Where Temple's bound loses for ¹Σ⁺, ³Σ⁺ and ³Π in CH₂⁶⁺ (line with spacings R and 2R, R = 1 bohr)

Two electrons move in the continuum around fixed nuclei: H(1), C and H(2) lie on a line in that order, with spacings R and 2R, where R = 1. In atomic units Ĥ = h₁ + h₂ + 1/r₁₂, with h = −∇²/2 − 1/r_H(1) − 6/r_C − 1/r_H(2). Energies omit the nuclear repulsion, 6/1 + 6/2 + 1/3 ≈ 9.333. The point group is C∞v, of whose rotations about the z axis only multiples of 45° are used to sort the states. In each of the sectors ¹Σ⁺ (totally symmetric), ³Σ⁺ and ³Π (transforming like x), the levels are E₀ ≤ E₁ ≤ …, with each multiplet counted once. How is a trial function's residual spread over kinetic energy, and what does weighting it gain?

Bounds are rounded outwards (lower ones and ρ down, upper ones up), and gaps and percentages come from the printed numbers. Gaps, w and w·m are rounded up, and shares of ‖r‖² down.

Certified lower bounds on the levels of h include −19.503 (1σ), −6.442 (2σ), −5.839 (1π), −5.777 (3σ), −3.599 (4σ), −3.182 (2π) and −2.929 (3π). Their sums bound the levels of Ĥ, as the repulsion is positive. Bazley's projection, 1/r₁₂ ≥ (Q r₁₂ Q)⁻¹ with Q spanned by the pairs of 44 orbitals, restores part of it:

sector | some low configurations without repulsion | Bazley's E₀ ≥ | Bazley's E₁ ≥
¹Σ⁺ | (1σ)² −39.006, 1σ 2σ −25.945, 1σ 3σ −25.280 | −35.648 | −24.575
³Σ⁺ | 1σ 2σ −25.945, 1σ 3σ −25.280, 1σ 4σ −23.102 | −24.719 | −24.135
³Π | 1σ 1π −25.342, 1σ 2π −22.685, 1σ 3π −22.432 | −24.032 | −21.988

For a normalized ψ of K symmetrized correlated Gaussians, λ = ⟨Ĥ⟩ is an upper bound and r = (Ĥ − λ)ψ is the residual. If λ < ρ ≤ E₁, then (Ĥ − E₀)(Ĥ − ρ) ≥ 0, which gives Temple's E₀ ≥ λ − ‖r‖²/(ρ − λ). Even with half its kinetic energy, h is certified to stay above −40. So with T the electrons' kinetic energy and any s > 0, Ĥ + c ≥ (T + s)/2 for c = 80 + s/2. Dividing the product by Ĥ + c discounts the residual's short wavelengths, and gives the weighted bound E₀ ≥ λ − μ(ρ + c)/(ρ − λ) for a certified μ ≥ 2⟨r|(T + s)⁻¹|r⟩. Both norms are rounded up far enough to cover the rounding of λ.

Both norms come from m(t) = ⟨r|exp(−tT)|r⟩, in which kinetic energies above about 1/t are damped: ‖r‖² = m(0), and μ must be at least 2∫exp(−st)m(t)dt over t > 0. That integrand is convex, so trapezoids overestimate it, and any μ ≥ Σ w·m will do. The weight w is exp(−st) times the lengths of the intervals beside t, with 2/s for the unbounded one. Each sector's first table has m for several bases, and that sum for the largest, all rounded up. Its second compares some smaller bases' gaps with their error, estimated by the height δ of their λ above the best one.

¹Σ⁺ has ρ = −24.575, s = 20 and c = 90:

t | m, K = 8 | m, K = 32 | m, K = 128 | w | w·m
0 | 146 | 32.9 | 6.30 | 5.00×10⁻⁸ | 3.15×10⁻⁷
5×10⁻⁸ | not computed | not computed | 0.957 | 2.00×10⁻⁷ | 1.92×10⁻⁷
2×10⁻⁷ | not computed | not computed | 0.164 | 9.50×10⁻⁷ | 1.56×10⁻⁷
1×10⁻⁶ | not computed | 7.16 | 0.0203 | 4.80×10⁻⁶ | 9.75×10⁻⁸
5×10⁻⁶ | not computed | 1.59 | 0.00580 | 1.90×10⁻⁵ | 1.11×10⁻⁷
2×10⁻⁵ | 37.1 | 0.460 | 0.00237 | 9.50×10⁻⁵ | 2.26×10⁻⁷
0.0001 | 12.2 | 0.119 | 0.000851 | 0.000480 | 4.09×10⁻⁷
0.0005 | 4.31 | 0.0280 | 0.000266 | 0.00189 | 5.03×10⁻⁷
0.002 | 1.46 | 0.00677 | 6.47×10⁻⁵ | 0.00913 | 5.91×10⁻⁷
0.01 | 0.223 | 0.00123 | 7.39×10⁻⁶ | 0.0393 | 2.91×10⁻⁷
0.05 | 0.0197 | 0.000180 | 6.74×10⁻⁷ | 0.0516 | 3.48×10⁻⁸

The sum is at most 2.93×10⁻⁶. With μ = 2.93×10⁻⁶ and λ = −35.4094398 the gap is 2.93×10⁻⁶·65.425/10.8344398 ≤ 0.0000177, against Temple's 6.30/10.8344398 ≤ 0.582. So E₀ ∈ [−35.4094575, −35.4094398].

K | λ | δ | ‖r‖² | μ | Temple gap/δ | weighted gap/δ
2 | −34.651 | 0.758 | 632 | 1.63 | 83 | 14
4 | −35.223 | 0.186 | 434 | 0.432 | 219 | 14
8 | −35.391 | 0.0184 | 146 | 0.0437 | 734 | 14
16 | −35.4074 | 0.00204 | 66.6 | 0.00409 | 3014 | 12
32 | −35.40930 | 0.000140 | 32.9 | 0.000371 | 21690 | 16

³Σ⁺ has ρ = −24.135, s = 20 and c = 90:

t | m, K = 16 | m, K = 64 | m, K = 256 | w | w·m
0 | 122 | 19.8 | 5.09 | 2.00×10⁻⁷ | 1.02×10⁻⁶
2×10⁻⁷ | not computed | not computed | 0.399 | 1.00×10⁻⁶ | 3.99×10⁻⁷
1×10⁻⁶ | not computed | 4.50 | 0.0536 | 4.80×10⁻⁶ | 2.58×10⁻⁷
5×10⁻⁶ | not computed | 0.978 | 0.0175 | 1.90×10⁻⁵ | 3.33×10⁻⁷
2×10⁻⁵ | 46.3 | 0.389 | 0.00772 | 9.50×10⁻⁵ | 7.34×10⁻⁷
0.0001 | 12.9 | 0.138 | 0.00268 | 0.000480 | 1.29×10⁻⁶
0.0005 | 3.01 | 0.0353 | 0.000868 | 0.00189 | 1.65×10⁻⁶
0.002 | 1.06 | 0.0102 | 0.000281 | 0.00913 | 2.57×10⁻⁶
0.01 | 0.244 | 0.00207 | 5.19×10⁻⁵ | 0.0393 | 2.04×10⁻⁶
0.05 | 0.0282 | 0.000306 | 6.03×10⁻⁶ | 0.0516 | 3.12×10⁻⁷

The sum is at most 1.07×10⁻⁵. With μ = 1.07×10⁻⁵ and λ = −24.70807 the gap is 1.07×10⁻⁵·65.865/0.57307 ≤ 0.00123, against Temple's 5.09/0.57307 ≤ 8.89. So E₀ ∈ [−24.70930, −24.70807].

K | λ | δ | ‖r‖² | μ | Temple gap/δ | weighted gap/δ
4 | −24.413 | 0.295 | 187 | 0.184 | 2280 | 148
8 | −24.605 | 0.103 | 182 | 0.146 | 3760 | 199
16 | −24.686 | 0.0221 | 122 | 0.0395 | 10019 | 214

³Π has ρ = −21.988, s = 20 and c = 90 (its Gaussians also reach ³Φ, which Bazley's bound puts above −21.123):

t | m, K = 8 | m, K = 32 | m, K = 128 | w | w·m
0 | 144 | 19.9 | 8.32 | 1.00×10⁻⁶ | 8.32×10⁻⁶
1×10⁻⁶ | not computed | not computed | 0.374 | 5.00×10⁻⁶ | 1.87×10⁻⁶
5×10⁻⁶ | not computed | 2.15 | 0.0903 | 1.90×10⁻⁵ | 1.72×10⁻⁶
2×10⁻⁵ | 69.3 | 0.976 | 0.0395 | 9.50×10⁻⁵ | 3.76×10⁻⁶
0.0001 | 25.0 | 0.290 | 0.0171 | 0.000480 | 8.21×10⁻⁶
0.0005 | 4.55 | 0.0806 | 0.00595 | 0.00189 | 1.13×10⁻⁵
0.002 | 1.28 | 0.0218 | 0.00184 | 0.00913 | 1.68×10⁻⁵
0.01 | 0.298 | 0.00500 | 0.000335 | 0.0393 | 1.32×10⁻⁵
0.05 | 0.0476 | 0.000773 | 4.07×10⁻⁵ | 0.0516 | 2.11×10⁻⁶

The sum is at most 6.73×10⁻⁵. With μ = 6.73×10⁻⁵ and λ = −24.01893 the gap is 6.73×10⁻⁵·68.012/2.03093 ≤ 0.00226, against Temple's 8.32/2.03093 ≤ 4.10. So E₀ ∈ [−24.02119, −24.01893].

K | λ | δ | ‖r‖² | μ | Temple gap/δ | weighted gap/δ
2 | −23.261 | 0.758 | 364 | 1.25 | 377 | 88
4 | −23.827 | 0.192 | 264 | 0.347 | 748 | 67
8 | −23.990 | 0.0289 | 144 | 0.0562 | 2489 | 66

At most 2.72 m(t) of ‖r‖² can lie at kinetic energies T < 1/t, so the rest lies higher. That share is shown for the largest basis, using a lower bound on its ‖r‖². The table also gives the factors by which the error and the two norms fall as K grows, and the enclosure's width relative to the ionization energy (the ion's ground energy, from a separate trial function, less this level's upper bound: −19.501 + 35.409 = 15.908 for ¹Σ⁺, −19.501 + 24.708 = 5.207 for ³Σ⁺, −19.501 + 24.018 = 4.517 for ³Π).

sector | share of ‖r‖² | K | δ falls by | μ by | ‖r‖² by | width | seconds for the largest basis
¹Σ⁺ | 1 − 2.72·0.164/6.28 ≥ 92% at T > 5000000 | 8 → 32 | 131 | 118 | 4.4 | 0.00011% | 6.7
³Σ⁺ | 1 − 2.72·0.399/5.08 ≥ 78% at T > 5000000 | 4 → 16 | 13 | 4.7 | 1.5 | 0.024% | 22
³Π | 1 − 2.72·0.374/8.30 ≥ 87% at T > 1000000 | 2 → 8 | 26 | 22 | 2.5 | 0.050% | 9.2